Delsarte–Yudin and Cohn–Woo three-point bounds for 49 particles on the sphere S⁴ with the softened repulsion 1/(r² + 0.3)³

N = 49 classical particles lie on the unit sphere in ℝ⁵, and r is the chord between two. The energy E sums 1/(r² + 0.3)³ over all 1176 pairs, and E₀ is its minimum.

Bounds are rounded outwards (lower ones down, upper ones up). The percentages that pairs and triples leave or close come from the printed bounds, and shares of the slack are rounded so that they add up.

With t = x·y = 1 − r²/2, a pair has f(t) = 1/(2.3 − 2t)³. The zonal polynomials of S⁴ are P₁ = t, P₂ = (5t² − 1)/4, P₃ = (7t³ − 3t)/4, P₄ = (21t⁴ − 14t² + 1)/8, P₅ = (33t⁵ − 30t³ + 5t)/8, P₆ = (429t⁶ − 495t⁴ + 135t² − 5)/64, … By the addition theorem, each structure factor S_k = 1 + (2/49) Σ_pairs P_k(t) is a sum of squares. For h = Σ c_k P_k,
E = 1200.5 c₀ − 24.5 h(1) + Σ_pairs (f − h) + 24.5 Σ_(k≥1) c_k S_k,
so E₀ ≥ 1200.5 c₀ − 24.5 h(1) if h ≤ f and c₁, c₂, … ≥ 0.

Where should h touch f? The uniform moments are ⟨t^j⟩ = 0, 1/5, 0, 3/35, 0, 1/21, … If S₁ to S_m vanished, a particle's 48 partners would have Σ t^j = 49⟨t^j⟩ − 1 = −1, 44/5, −1, 16/5, −1, 4/3, … up to j = m. Rule m, the Gauss or Radau quadrature for these sums, puts w partners at each root t of a polynomial. As f's derivatives are nonnegative, its Hermite interpolant there is an h ≤ f. Each has c_k ≥ 0, and proves E₀ ≥ 24.5 Σ w f. The last column is the rule's own 1 + Σ w P_(m+1)(t), which no real configuration can make negative. All entries are calculated from the unrounded t and w.
m | polynomial | t (w) | f(t) | lower bound | S_(m+1)
1 | 48t + 1 | −0.021 (48) | 0.07788 | 91 | −11
2 | (t + 1)(235t − 39) | −1 (7.69), 0.166 (40.31) | 0.01258, 0.1312 | 131.9 | −11
3 | 215t² + 20t − 39 | −0.475 (22.56), 0.382 (25.44) | 0.02913, 0.2759 | 188.0 | −4.0
4 | (t + 1)(273t² − 38t − 39) | −1 (2.09), −0.315 (25.69), 0.454 (20.22) | 0.01258, 0.03978, 0.3706 | 209.2 | −3.2
5 | 203t³ + 70t² − 67t − 10 | −0.711 (8.37), −0.137 (23.41), 0.504 (16.22) | 0.01938, 0.05858, 0.4636 | 221.80 | 0.12
At m = 6 the rule needs w = −0.14 at t = −1. Rule 5 has S₇ = 4.0, S₈ = 1.9, S₉ = −1.4, S₁₀ = 0.75, S₁₁ = 1.4. Imposing S_k ≥ 0 up to k = 20 gives 223.08.

For an explicit h of degree 5, round the nodes to −0.7, −0.7, −0.1, −0.1, 0.5, 0.5 (doubled where h is tangent). Calculated unrounded and shown to 5 decimals, f's divided differences are
order 0: 0.01974, 0.01974, 0.064, 0.064, 0.45517, 0.45517
order 1: 0.03201, 0.07376, 0.1536, 0.65194, 2.10077
order 2: 0.06958, 0.13306, 0.83057, 2.41471
order 3: 0.1058, 0.58126, 2.64022
order 4: 0.39622, 1.7158
order 5: 1.09966
h = 0.01974 + 0.03201(t + 0.7) + 0.06958(t + 0.7)² + 0.1058(t + 0.7)²(t + 0.1) + 0.39622(t + 0.7)²(t + 0.1)² + 1.09966(t + 0.7)²(t + 0.1)²(t − 0.5)
= 0.08068 + 0.18427t + 0.23163t² + 0.71775t³ + 1.60584t⁴ + 1.09966t⁵
= 0.26465 + 0.7537 P₁ + 1.04175 P₂ + 0.98139 P₃ + 0.61175 P₄ + 0.26658 P₅.
Here f − h = (t + 0.7)²(t + 0.1)²(t − 0.5)² f⁽⁶⁾(ξ)/720 ≥ 0, h(1) = 3.9198 and E₀ ≥ 221.6.

Could real particles follow rule 5? Call its shells A, B, C. The polynomials ℓ_a = Σ ℓ_ak P_k that are 1 on shell a and 0 on the others are 0.1874 − 0.5254 P₁ + 1.1466 P₂, 0.4306 − 0.5634 P₁ − 2.1729 P₂, 0.3819 + 1.0889 P₁ + 1.0262 P₂. Sums of their products would be uniform averages, so a pair in shell c, at t, would carry 49 Σ ℓ_ak ℓ_bk P_k(t)/n_k − ℓ_a(1)δ_bc − ℓ_b(1)δ_ac triangles with the other sides a and b, where n_k = 1, 5, 14 counts harmonics. The table uses the unrounded t and ℓ, and takes each triangle on one of its sides.
ab on c | Gram determinant | count
AA on A | −1.239 | −0.06
AB on A | −0.17 | 0.859
AC on A | 0.244 | 6.575
BB on A | 0.429 | 13.197
BC on A | 0.32 | 9.35
CC on A | −0.376 | 0.293
BB on B | 0.938 | 9.53
BC on B | 0.727 | 8.156
CC on B | 0.403 | 4.717
CC on C | 0.494 | 8.259
The count is negative for AA on A. The count is positive, although a negative determinant forbids the triangle, for AB on A and CC on A.

For three distinct particles x, y, z let u = x·y, v = x·z, p = y·z − uv and q = (1 − u²)(1 − v²). The zonal polynomials of the azimuths about x become Q₀ = 1, Q₁ = p, Q₂ = (4p² − q)/3, Q₃ = 2p³ − pq, Q₄ = (16p⁴ − 12p²q + q²)/5, Q₅ = (16p⁵ − 16p³q + 3pq²)/3, … Averaged over triples, M_k[i, j] = 47⟨u^i v^j Q_k⟩ + ⟨u^(i+j) (1 − u²)^k⟩ is positive semidefinite, by the same addition theorem, and the Gram determinant requires q ≥ p². A semidefinite program adds this up to total degree D, and interval arithmetic verifies its bound.
D | moments | nearest shells t (w) with w > 0.06, uncertified | lower bound | seconds
10 | 66 | −0.76 (5.8), −0.42 (7.6), −0.07 (19.1), 0.51 (15.5) | no gain | 0.5
12 | 101 | −0.76 (5.8), −0.42 (6.9), −0.24 (1.8), −0.07 (18), 0.51 (15.5) | 223.15 | 2.1
14 | 146 | …, −0.29 (6), −0.06 (16.2), 0.23 (0.5), 0.51 (15.2), 0.61 (0.1) | 223.41 | 2.6
16 | 203 | …, −0.41 (6.7), −0.14 (12.9), 0.03 (7), 0.27 (0.4), 0.52 (14.9) | 223.76 | 39

The best of 1000 numerical descents has, numerically, 24 kinds of site, with t from −0.995 to 0.634. Its verified energy gives 223.76 ≤ E₀ ≤ 226.59. Pairs alone leave 1.5% of the upper bound. Triples close 0% of that at D = 10, 2.0% at D = 12, 9.4% at D = 14 and 19.4% at D = 16, leaving 1.2%.

At D = 16 the gain over pairs (uncertified) falls to 94% without q ≥ p², 93% without M₀, 30% without M₁, 39% without M₂, 37% without M₃, 69% without M₄ and 58% without M₅. These tests don't cover the other constraints. S₁ to S₉ are 0, 0.00014, 0, 0.0040, 0, 0.65, 3.2, 1.5, 0.15 in the relaxed optimum (where 0 means under 10⁻⁴) and 4.3×10⁻⁵, 0.0021, 0.0022, 0.011, 0.034, 0.98, 2.7, 1.4, 0.34 in the trial. On the trial, the certificate's slack comes from penalized triangles (33%), M₅ (21%), M₄ (12%), M₂ (12%), M₃ (8%), M₆ (7%) and smaller terms (7%). No pair's slack can exceed the gap, so interval bounds on it show that a ground state has every r ≥ 0.31.